Local-energy lower bounds in the triplet M = 0⁺ sector of charges −1, −1, +3 with masses 1, 1, 1 in a plane

Particles 1, 2 and 3 have charges −1, −1, +3 and masses 1, 1, 1, and move in a continuous plane, with 1/r potentials. The first two are identical, with spin ½. With ħ = 1,
H = p₁²/2 + p₂²/2 + p₃²/2 − 3/r₁ − 3/r₂ + 1/r₁₂,
where r₁ and r₂ are measured from particle 3 and p₃ = −p₁ − p₂.
The triplet M = 0⁺ sector has angular momentum 0, even parity under reflection and antisymmetry in the positions of 1 and 2. Its continuum starts at E∞ = −9, the 1s energy of the pair (1, 3), whose reduced mass is 0.5. Bound the bottom E₁ of its spectrum from below without knowing any higher level, with gaps relative to the binding energy B = E∞ − E₁.

Bounds and the final range are rounded outwards (lower ends down, upper ends up). Gaps come from the printed numbers.

Barta's inequality. Exchange symmetry forces a node on r₁ = r₂. Take φ = N exp(−S) with N = (r₂² − r₁²), which needn't be normalizable. Writing ψ = φf gives ⟨H⟩ = ∫ |φ|² Σᵢ|∇ᵢf|²/(2mᵢ) + ⟨Hφ/φ⟩, so E₁ is at least the infimum of the local energy Hφ/φ = V + Σᵢ(ΔᵢS − |∇ᵢS|² + 2∇ᵢS·∇ᵢN/N)/(2mᵢ), as the kinetic energy annihilates N. The poles of the potential V cancel if S's slope in each distance is exactly that pair's reduced mass times its attraction, divided by ½ (in a plane) plus the order of N's zero where that pair meets, here 0.5 × 3/0.5 and −0.5 × 1/1.5. That gives S₀ = 3r₁ + 3r₂ − (1/3)r₁₂ and, with θᵢ the angle at particle i,
Hφ/φ = −163/9 + cos θ₁ + cos θ₂ − 9 cos θ₃ + (12 + 6 cos θ₃)/(r₁ + r₂),
whose last term is positive and vanishes far out. The rest is least on a straight line, since a stationary triangle would need all three cosines' coefficients to share a strict sign. With particle 1, 2 or 3 in the middle it is −244/9, −244/9 or −64/9, so E₁ ≥ −244/9. Dropping the repulsion and p₃² gives −20, which is better. From above, 142 Hylleraas terms give E₁ ≤ −9.56254, which sets the scale B ≈ 0.5625.

Cubic corrections. Take S = S₀ + P/(ℓ² + r₁² + r₂²) with ℓ = 3, where the cubic P leaves those slopes unchanged wherever two particles meet. Hφ/φ is concave in P, so the best P solves a convex problem. Its terms were dropped one at a time, always the one least missed on a sample of triangles. The table admits them in the reverse order, and gives the best bound so far:
term added | E₁ ≥ | gap/B
(r₁³ + r₂³) | −15.64 | 11
(r₁ + r₂)(r₁r₂ − r₁₂²) | −13.81 | 7.6
r₁₂³ | −12.4 | 5.0
(r₁² + r₂²) | −11.57 | 3.6
r₁₂² | −11.51 | 3.5
[r₁r₂(r₁ + r₂ − r₁₂) + r₁₂(r₁² + r₂²)/2] | −11.5 | 3.4
With all the terms, ℓ = 0.2 gives −14.54, ℓ = 0.5 gives −13.45 and ℓ = 1 gives −12.37.

Certificates. Clearing denominators turns Hφ/φ − E into a polynomial of degree 12, and its Bernstein coefficients are checked to be nonnegative on boxes of size and shape that cover all triangles, however large. With P's coefficients rounded, which can cost a little,
P = −3.1(r₁³ + r₂³) proves E₁ ≥ −15.65;
P = −2.44(r₁² + r₂²) − 2.41(r₁³ + r₂³) − 0.348r₁₂³ − 0.644(r₁ + r₂)(r₁r₂ − r₁₂²) proves E₁ ≥ −11.57. On a few triangles, the local energy of S₀ compares as follows with that for the last P, whose three parts use the unrounded slopes:
r₁, r₂, r₁₂ | Hφ/φ for S₀ | S's three slopes | V | terms linear in S | quadratic term | Hφ/φ
1, 2, 1 | −21.1 | 2.18, 0.791, −0.132 | −3.5 | 2.3 | −7.3 | −8.5
1, 2, 2 | −14.7 | 2.29, 0.861, −0.0796 | −4.0 | 0.7 | −6.4 | −9.7
1, 5, 6 | −6.1 | 3.20, 0.231, −0.0824 | −3.4 | 1.5 | −9.3 | −11.2
2, 3, 4 | −12.2 | 1.97, 0.693, 0.0783 | −2.25 | −2.16 | −4.19 | −8.60
4, 5, 1 | −25.1 | 1.60, 0.853, −0.122 | −0.35 | 0.19 | −4.77 | −4.93
6, 8, 10 | −15.9 | 1.89, 0.736, 0.363 | −0.78 | −0.82 | −4.85 | −6.45

What holds the cubic bound down at ℓ = 3. The dual optimum (uncertified) is a distribution over the triangles where Hφ/φ is least, here with r₁ ≤ r₂. Each row merges nearby triangles and shows the heaviest:
weight | r₁, r₂, r₁₂
39% | infinitely large, as ≈ 0 : 1.00 : 1.00 (flat)
34% | 4.8, 16.6, 21.2
23% | 0.18, 1.38, 1.20 (flat)
4% | 0.68, 2.70, 3.38 (flat)
< 1% | all others

Higher degrees. Take S = S₀ + P/(ℓ² + r₁² + r₂²)ⁿ, with P of degree 2n + 1 and ℓ from a coarse scan:
n | coefficients | ℓ | E₁ ≥ | gap/B | seconds
1 | 6 | 3 | −11.5 | 3.4 | 0.5
2 | 23 | 4 | −9.697 | 0.24 | 2
3 | 55 | 3 | −9.5947 | 0.057 | 9
4 | 106 | 2 | −9.56845 | 0.011 | 30
So −9.56845 ≤ E₁ ≤ −9.56254. The binding energy lies between 0.56254 and 0.56845.